A particle in a floor plan of 14 rectangles

· · · · · A B
· C D E F G ·
· H I J K · ·
L M N · · · ·

The columns are 1, 4, 1, 2, 1, 3 and 2 wide, and the rows, from the top, 2, 1, 4 and 3 high. Bound the lowest eigenvalue λ of the continuum −∇² in the lettered region, with ψ = 0 on its walls. Where is the coarse lower bound's slack?

Bounds are rounded outwards (lower ones down, upper ones up). Gaps come from the printed bounds.

Enlarging the region lowers λ, so the enclosing 14×10 box gives λ ≥ π²(1/196 + 1/100) ≥ 0.1490. Rounding it into a disc of the same area 71 also lowers it (Faber–Krahn), so λ ≥ 2.4048²π/71 ≥ 0.2558. Along a wall-to-wall chord of length ℓ, the kinetic energy is at least π²/ℓ² per unit probability. Summed over the axis-parallel chords through a point, 1/ℓ² is 1/121 + 1/64 = 185/7744 in C and D; 1/64 + 1/64 = 1/32 in H and I; 1/64 + 1/36 = 25/576 in M and N; 1/121 + 1/25 = 146/3025 in E and F; 1/64 + 1/25 = 89/1600 in J and K; 1/121 + 1/9 = 130/1089 in G; and no less in A, B and L. So λ ≥ 185π²/7744 ≥ 0.2357.

The inscribed 8×5 rectangle CDEFHIJK gives λ ≤ 89π²/1600 ≤ 0.5490. A better trial state mixes the normalized ground states of two rectangles, each extended by zero: u₁ on CDEFHIJK (8×5, level 0.5490) and u₂ on CDHIMN (5×8, level 0.5490). Where they overlap, (∫uᵢuⱼ, ∫∇uᵢ·∇uⱼ) is (0.582, 0.180) for u₁u₂. These are rounded to the safe side, and ψ = u₁ + u₂ has ∫ψ² ≥ 3.164 and ∫|∇ψ|² ≤ 1.458, so λ ≤ 0.4609.

Hersch's method gives each shared edge its own number p, and adds p∫ψ² over that edge to the energy on one side and −p∫ψ² on the other, which changes nothing in total. Each rectangle then separates into intervals with these Robin coefficients at their ends (∞ at walls), and λ is at least the lowest rectangle's level. The table gives each interval's two coefficients and its ground state, with rounded constants and coordinates measured within the rectangle, and adds up the exact levels, each rounded down.

rectangle | x ends: ground state | y ends: ground state | level ≥
A | (∞, 1.45): sin(0.867x) | (−0.72, ∞): sinh(0.600(2−y)) | 0.752 − 0.361 = 0.391
B | (−1.45, ∞): sinh(1.44(2−x)) | (∞, ∞): sin(πy/2) | −2.077 + 2.467 = 0.390
C | (∞, 0): sin(πx/8) | (−0.92, ∞): sin(0.486(1−y)) | 0.154 + 0.236 = 0.390
D | (0, 0.13): cos(0.353x) | (−0.91, ∞): sin(0.515(1−y)) | 0.124 + 0.265 = 0.389
E | (−0.13, 0.94): sin(0.425(2−x) + 0.42) | (−0.93, ∞): sin(0.455(1−y)) | 0.180 + 0.207 = 0.387
F | (−0.94, 1.82): sinh(0.805(1−x) + 0.48) | (−0.62, ∞): sin(1.03(1−y)) | −0.649 + 1.057 = 0.408
G | (−1.82, ∞): sinh(1.82(3−x)) | (∞, 0.72): sin(1.93y) | −3.313 + 3.717 = 0.404
H | (∞, 0.16): sin(0.474x) | (0.2, 0.92): sin(0.404(4−y) + 0.41) | 0.224 + 0.163 = 0.387
I | (−0.16, 0.34): cos(0.344x + 0.44) | (0.83, 0.91): sin(0.517(4−y) + 0.52) | 0.118 + 0.267 = 0.385
J | (−0.34, 0.98): sinh(0.0962(2−x) + 0.099) | (∞, 0.93): sin(0.636y) | −0.010 + 0.403 = 0.393
K | (−0.98, ∞): sin(0.244(1−x)) | (∞, 0.62): sin(0.594y) | 0.059 + 0.353 = 0.412
L | (∞, −1.22): sinh(0.831x) | (∞, ∞): sin(πy/3) | −0.690 + 1.096 = 0.406
M | (1.22, 0.62): sin(0.513x + 0.40) | (∞, −0.2): sin(0.351y) | 0.263 + 0.123 = 0.386
N | (−0.62, ∞): sin(1.03(1−x)) | (∞, −0.83): sinh(0.818y) | 1.057 − 0.669 = 0.388

Hence λ ≥ 0.385, set by I. Subdividing tightens this. Each row below uses the optimal p on its grid for the lower bound, and Rayleigh–Ritz with piecewise biquadratic functions for the upper one. Graded parts grow as 1:3:5:… from both ends.

parts per side | numbers p | functions | lower | upper | gap/upper | time
1 | 17 | 35 | 0.388 | 0.420 | 7.6% | 6 ms
2 equal | 90 | 181 | 0.398 | 0.415 | 4.1% | 20 ms
4 equal | 404 | 809 | 0.4057 | 0.4130 | 1.8% | 40 ms
8 equal | 1704 | 3409 | 0.4092 | 0.4124 | 0.78% | 0.1 s
8 graded | 1704 | 3409 | 0.4104 | 0.4121 | 0.41% | 0.1 s
16 graded | 6992 | 13985 | 0.41154 | 0.41200 | 0.11% | 0.6 s

The certificate's 0.385 closes 83% of the gap between Faber–Krahn's 0.2558 and the upper bound 0.41200.

With undivided rectangles, the best p makes all 14 levels equal, and their Lagrange multipliers act as probabilities. On the best trial state the 14 inequalities have a total slack of 0.41200 − 0.388 ≈ 0.024. The shares, uncertified, are:

rectangle | multiplier | trial probability | slack
H | 51.8% | 55.4% | 23.3%
I | 16.3% | 15.7% | 36.9%
M | 16.7% | 14.2% | 20.4%
J | 11.6% | 11.1% | 11.3%
C | 1.0% | 1.3% | 0.2%
N | 0.9% | 0.9% | 5.3%
E | 0.5% | 0.4% | 0.1%
L | 0.3% | 0.1% | 1.8%
the other six together | 0.9% | 0.9% | 0.7%